16 + 8 unequal charges on the sphere S² with the Coulomb repulsion 1/r

24 classical particles lie on the unit sphere in ℝ³: 16 of kind A with charge q = 1 and 8 of kind B with charge q = 2. A pair at chord distance r has the energy qq′ times 1/r. Enclose the lowest total energy E₀.

Bounds are rounded outwards (lower ones down, upper ones up). Unless stated otherwise, gaps come from the printed bounds.

With t = x·y = 1 − r²/2, two unit charges have f(t) = 1/(2 − 2t)^(1/2). The zonal polynomials of S² are P₁ = t, P₂ = (3t² − 1)/2, P₃ = (5t³ − 3t)/2, P₄ = (35t⁴ − 30t² + 3)/8, … By the addition theorem, Σ_ij z_i z_j P_k(t_ij) ≥ 0 for any weights z.

First take z = q. Then any h = Σ c_k P_k ≤ f with c₁, c₂, … ≥ 0 gives E₀ ≥ [1024c₀ − 48h(1)]/2, as Σq = 32 and Σq² = 48. That is the Delsarte–Yudin problem for M = 64/3 ≈ 21.333 equal particles. If their low multipoles vanished, a particle's partners would have Σ t^j = M⟨t^j⟩ − 1, with the uniform average ⟨t^j⟩, that is −1, 6.1111, −1, 3.2667, −1, 2.0476, … The best h of degree m touches f at the nodes t of their Gauss or Radau rule, with weights w, and proves 24 Σ w f. The table skips some m, and uses the unrounded t and w.
m | t (w) | f(t) | lower bound
1 | −0.049 (20.33) | 0.6903 | 336.8
2 | −1 (5.04), 0.264 (15.29) | 0.5000, 0.8244 | 363.0
3 | −0.604 (10.01), 0.488 (10.33) | 0.5584, 0.9886 | 379.0
4 | −1 (2.19), −0.342 (10.17), 0.585 (7.97) | 0.5000, 0.6104, 1.098 | 385.38
5 | −0.797 (5.34), −0.094 (8.71), 0.648 (6.29) | 0.5274, 0.6760, 1.192 | 388.73
7 | −0.927 (2.13), −0.560 (5.61), 0.061 (7.14), 0.676 (5.45) | 0.5094, 0.5661, 0.7297, 1.242 | 389.85

A single h touches f at the same t for all pairs, whatever their charges. Instead give pairs of the kinds a and b their own h_ab = c_ab + Σ G_k[a, b] P_k ≤ f. If the matrices G_k are positive semidefinite, each multipole term T_k = ½ Σ_ij q_i q_j G_k[a_i, a_j] P_k(t_ij) is nonnegative, and E is a constant plus Σ_pairs qq′(f − h_ab) + Σ T_k. A certificate of degree 4, checked in interval arithmetic, is
h_AA = 0.85139 + 0.6043 P₁ + 0.3817 P₂ + 0.2167 P₃ + 0.0879 P₄
h_AB = 0.84679 + 0.5767 P₁ + 0.3454 P₂ + 0.1771 P₃ + 0.0616 P₄
h_BB = 0.83994 + 0.5504 P₁ + 0.3126 P₂ + 0.1454 P₃ + 0.0432 P₄
The G_k pass an exact positivity test, with determinants 2.4×10⁻⁵, 1.8×10⁻⁵, 0.00014, 2.7×10⁻⁶. The constant is qq′c_ab for each pair, less ½q² Σ_k G_k[a, a] for each particle:
E₀ ≥ 120 × 0.85139 + 256 × 0.84679 + 112 × 0.83994 − 8 × 1.2906 − 16 × 1.0516 = 385.86792.

Semidefinite programs give the best certificates. The middle columns are the dual optimum's nearest shell with at least 0.05 partners, as t (partners), and are uncertified.
degree | A around A | A around B | B around B | lower bound | seconds
1 | −0.016 (15) | −0.049 (16) | −0.084 (7) | 336.9 | 0.07
2 | 0.31 (11.8) | 0.264 (11.46) | 0.215 (5.59) | 363.2 | 0.1
4 | 0.649 (6.51) | 0.582 (5.44) | 0.508 (3.39) | 385.88 | 0.2
6 | 0.759 (3.83) | 0.666 (4.27) | 0.559 (2.5) | 390.776 | 0.3
8 | 0.775 (2.57) | 0.681 (5.26) | 0.557 (1.38) | 391.272 | 0.3
13 | 0.772 (2.3) | 0.686 (5.54) | 0.581 (0.83) | 391.359 | 0.5
22 | 0.772 (2.3) | 0.687 (5.54) | 0.579 (0.83) | 391.361 | 1.4

The best of 800 numerical descents (point group C1) has its nearest pairs in these ranges (up to four in a row).
pairs | t (partners) | energy of all such pairs
A around A | 0.82 to 0.71 (3), 0.59 (0.25), 0.45 (0.13), 0.38 to 0.11 (3.5) | 101.348
A around B | 0.72 to 0.65 (4.13), 0.28 to 0.003 (4.25), −0.07 (0.13), −0.16 to −0.24 (1.38) | 204.912
B around B | 0.62 to 0.57 (2), 0.06 to −0.04 (2), −0.27 to −0.35 (1), −0.54 to −0.63 (1) | 85.256
So 391.361 ≤ E₀ ≤ 391.516. Relative to the correlation energy (the 96.48 saved over random positions), the gap is 1.7% with a single h of degree 7, and with matrices 57% at degree 1, 29% at 2, 5.8% at 4, 0.77% at 6, 0.25% at 8, 0.16% at 13 and 0.16% at 22.

From unrounded values, the last gap comes from f − h on AA pairs (25%), T₁ (10%), T₈ (9%), f − h on AB pairs (9%) and other terms, each no larger (47% in all). In the degree-22 certificate, the top eigenvectors of G₁, G₂, …, times the charges, weight a B 1.86, 1.71, 1.53, 1.3, 1.02, 0.66, 0.17 times as much as an A, against the charge ratio 2.